Entropy of a five-state model with exclusions on the square lattice

Each site of the infinite square lattice is in one of the states a, b, c, d, e. Nearest neighbours may not form the pairs be, cc, cd, ce, dd or de, in either order. All allowed configurations have weight 1. Bound κ = lim Z^(1/N), where Z sums these weights on a rectangle of N sites with free boundaries. The entropy per site is ln κ.

Bounds are rounded outwards (lower ones down, upper ones up), and the gaps between them come from the printed numbers.

Let λₙ and μₙ be the growth factors of Z per row on an open strip and on a cylinder, with rows of n sites. Building Z column by column instead uses a matrix S that is symmetric, because the weights are mirror symmetric. Rayleigh's principle for S, with half of a strip as trial vector, gives κ^(n−m) ≥ λₙ/λₘ for odd m < n, and tr Sⁿ gives κⁿ ≤ μₙ for even n (Calkin–Wilf).

Each growth factor is the top eigenvalue of a transfer matrix T. Rows equivalent under spatial symmetry or exchanging c with d form one class. Entry (i, j) sums the weights of all rows of class j that can follow one of class i. Rows that are forbidden, or that nothing can follow, are left out.

Strip of 1, on a, b, c, e: T = [1 1 2 1; 1 1 2 0; 1 1 0 0; 1 0 0 1] has the characteristic factor x⁴ − 3x³ − 3x² + 5x + 2, so λ₁ ≈ 3.3989.
Strip of 2, on aa, ab, ac, ae, bb, bc, ee: T = [1 2 4 2 1 4 1; 1 2 4 1 1 4 0; 1 2 2 1 1 2 0; 1 1 2 2 0 0 1; 1 2 4 0 1 4 0; 1 2 2 0 1 2 0; 1 0 0 2 0 0 1] maps (49, 46, 33, 21, 44, 31, 10) to (493, 462, 334, 213, 441, 313, 101), so 441/44 ≤ λ₂ ≤ 213/21. Numerically, λ₂ ≈ 10.080. Closing it changes nothing, so μ₂ = λ₂.
Cylinder of 3, on aaa, aab, aac, aae, abb, abc, aee, bbb, bbc, eee: T = [1 3 6 3 3 12 3 1 6 1; 1 3 6 2 3 12 1 1 6 0; 1 3 4 2 3 8 1 1 4 0; 1 2 4 3 1 4 3 0 0 1; 1 3 6 1 3 12 0 1 6 0; 1 3 4 1 3 8 0 1 4 0; 1 1 2 3 0 0 3 0 0 1; 1 3 6 0 3 12 0 1 6 0; 1 3 4 0 3 8 0 1 4 0; 1 0 0 3 0 0 3 0 0 1] maps (44, 42, 33, 19, 41, 32, 9, 41, 31, 5) to (1191, 1149, 893, 518, 1121, 865, 241, 1102, 846, 133), so 133/5 ≤ μ₃ ≤ 1149/42. Numerically, μ₃ ≈ 27.157.

Each eigenvalue lies between a Rayleigh quotient and the largest ratio (Tv)ᵢ/vᵢ of a positive vector (Collatz–Wielandt), and what follows uses those enclosures unrounded, or the exact values. The table takes the best m, and gives the least gap so far in ln κ over the entropy, Δ ≈ 1.11 per site. The time at n = 5 includes finding μ₅.
n | m | κ ≥ | κ ≤ | gap/Δ | time
2 | 1 | 2.9655 | 3.1749 | 6.1% | <0.01 s
3 | 1 | 2.9972 | – | 5.2% | <0.01 s
4 | 3 | 3.0305 | 3.0409 | 0.31% | 0.01 s
5 | 3 | 3.0311 | – | 0.29% | 0.05 s
6 | 5 | 3.0320 | 3.0332 | 0.036% | 0.5 s
7 | 5 | 3.0320 | – | 0.036% | 0.6 s
8 | 7 | 3.03208 | 3.03225 | 0.0051% | 17 s

Parity matters here: μ₃^(1/3) = 3.006 is below κ.

Altogether 1.109248 ≤ ln κ ≤ 1.109305. With activities exp(∓0.02) for state a, μ₈ gives κ ≤ 3.00803 and κ ≤ 3.05696. By convexity, with κ ≥ 3.03208, its share ρ of the sites obeys 0.398 ≤ ρ ≤ 0.409.